Ground-state bootstrap of coupled anharmonic modes

On the whole of ℝ², with ħ = 1, H = ½(p_x² + p_y²) + V and
  V = 0.5x² + y⁴ + 0.5xy + 0.25xy².
Bound the ground energy E₀ on both sides.

Bounds, including derived ones, are rounded outwards (lower ones down, upper ones up). Widths, growth factors and percentages come from the printed numbers, and keep two significant digits.

The partial derivatives of V are
  V_x = 0.25y² + x + 0.5y
  V_y = 4y³ + 0.5xy + 0.5x
Stationarity, ⟨[H, O]⟩ = 0, gives
  O = xp_x: ⟨p_x²⟩ = 0.25⟨xy²⟩ + ⟨x²⟩ + 0.5⟨xy⟩
  O = yp_y: ⟨p_y²⟩ = 4⟨y⁴⟩ + 0.5⟨xy²⟩ + 0.5⟨xy⟩
  O = p_x: 0.25⟨y²⟩ + ⟨x⟩ + 0.5⟨y⟩ = 0
  O = p_y: 4⟨y³⟩ + 0.5⟨xy⟩ + 0.5⟨x⟩ = 0
So E₀ = ⟨ε⟩, with ε = 3y⁴ + 0.625xy² + x² + xy.

Every state has ⟨O†O⟩ ≥ 0, and the ground state also has ⟨O†[H, O]⟩ ≥ 0, as O cannot lower its energy. For O = ∂_x + W, with a polynomial W, these are ⟨P⟩ ≥ 0 and ⟨N⟩ ≥ 0, where
  P = xV_x + W² − W_x, N = ½V_xx − 2WV_x + 0.5|∇W|², and likewise in the other variables.

From below:
  O = ∂_x + 0.9x + 0.2y + 0.2y²: P₁ = 0.04y⁴ + 0.61xy² + 0.08y³ + 1.81x² + 0.86xy + 0.04y² − 0.9
  O = ∂_y + 0.2x + 1.2y: P₂ = 4y⁴ + 0.5xy² + 0.04x² + 0.98xy + 1.44y² − 1.2
  ε − 0.5P₁ − 0.5P₂ = 0.98y⁴ + 0.07xy² − 0.04y³ + 0.075x² + 0.08xy − 0.74y² + 1.05
This equals 0.87 + vᵀGv, where the positive pivots of G's Gaussian elimination show that it is a sum of squares:
  v = (y², x, y, 1), G = [0.98, 0.035, −0.02, −0.4; 0.035, 0.075, 0.04, 0; −0.02, 0.04, 0.06, 0; −0.4, 0, 0, 0.18], pivots ≈ 0.98, 0.074, 0.037, 0.0070
Hence E₀ ≥ 0.87.

From above:
  O = ∂_x + x: N₃ = −0.5xy² − 2x² − xy + 1
  O = ∂_y + 2.7y: N₄ = −21.6y⁴ − 2.7xy² − 2.7xy + 6y² + 0.25x + 3.645
  −ε − 0.51N₃ − 0.18N₄ − 0.03V_x + 0.01V_y = 0.888y⁴ + 0.116xy² + 0.04y³ + 0.02x² + 0.001xy − 1.0875y² − 0.07x − 0.015y − 1.1661
This equals −1.52 + vᵀGv:
  v = (y², x, y, 1), G = [0.888, 0.058, 0.02, −0.55; 0.058, 0.02, 0.0005, −0.035; 0.02, 0.0005, 0.0125, −0.0075; −0.55, −0.035, −0.0075, 0.3539], pivots ≈ 0.89, 0.016, 0.012, 0.011
Hence E₀ ≤ 1.52.

Give weight 1 to y and weight 2 to x and each momentum. Both conditions, for all O up to a total weight, and stationarity, for products of two such O, form a semidefinite program in the moments. Its least and greatest ⟨H⟩ bound E₀, and its duals are checked exactly. The width between the bounds is relative to the zero-point energy, E₀ − min V ≈ 1.16.

constraints | free moments | lower | upper | width | seconds
⟨V⟩ with position moments only | 8 | −0.0068 | none | — | 0.01
weight 2, without ⟨O†[H, O]⟩ ≥ 0 | 6 | 0.943 | none | — | 0.01
weight 2 (6 operators) | 7 | 0.943 | 1.479 | 0.46 | 0.03
weight 3 (10 operators) | 15 | 1.1478 | 1.172 | 0.021 | 0.04
weight 4 (20 operators) | 24 | 1.1502751 | 1.150290 | 1.3×10⁻⁵ | 0.1
weight 5 (30 operators) | 42 | 1.15027711 | 1.15027716 | 4.3×10⁻⁸ | 0.4

Trial states give E₀ ≤ 1.166 (Hartree product) and E₀ ≤ 1.15027714 (44 oscillator states a variable). The bootstrap's upper bound passes the first at weight 4.

With constraints left out at weight 4, each bound's distance from the opposite end of the best interval, [1.15027711, 1.15027714], grows by the factor in brackets:

restriction | lower | upper
momenta appear in no product | 1.1446 (×2800) | 1.455 (×24000)
⟨O†O⟩ only without momenta | 1.008 (×70000) | 1.1545 (×330)
⟨O†[H, O]⟩ ≥ 0 only to weight 3, stationarity kept | 1.1485 (×870) | 1.166 (×1200)
⟨O†O⟩ only to weight 3 | 1.15009 (×92) | 1.15109 (×63)
no O of weight 4 acts on y | 1.1479 (×1200) | 1.169 (×1500)

The same constraints bound other means. The further columns are uncertified.

mean of | certified at weight 4 | a loose optimum at weight 2, without ⟨O†[H, O]⟩ ≥ 0 | Hartree product state
x | [−0.08425, −0.08422] | −0.12 | −0.079
y | [0.02078, 0.02084] | 0.022 | 0.013
x² | [0.52824, 0.52826] | 0.55 | 0.51
y² | [0.29529, 0.29533] | 0.42 | 0.29
xy | [−0.05847, −0.05845] | −0.10 | −0.0010
x⁴ | [0.83781, 0.83784] | not fixed | 0.77
p_x² | [0.49035, 0.49036] | 0.49 | 0.50

The covariance of x and y is in [−0.05672, −0.05669], so they are anticorrelated. A Gaussian with variances 0.5 and 0.28, centred at (−0.07, 0.01), gives E₀ ≤ 1.1790, above the best upper bound by 2.5% of the zero-point energy. The harmonic approximation min V + ½Σω, with min V ≈ −0.0068 and ω ≈ 0.61, 1.29, gives 0.9432, which is provably too low.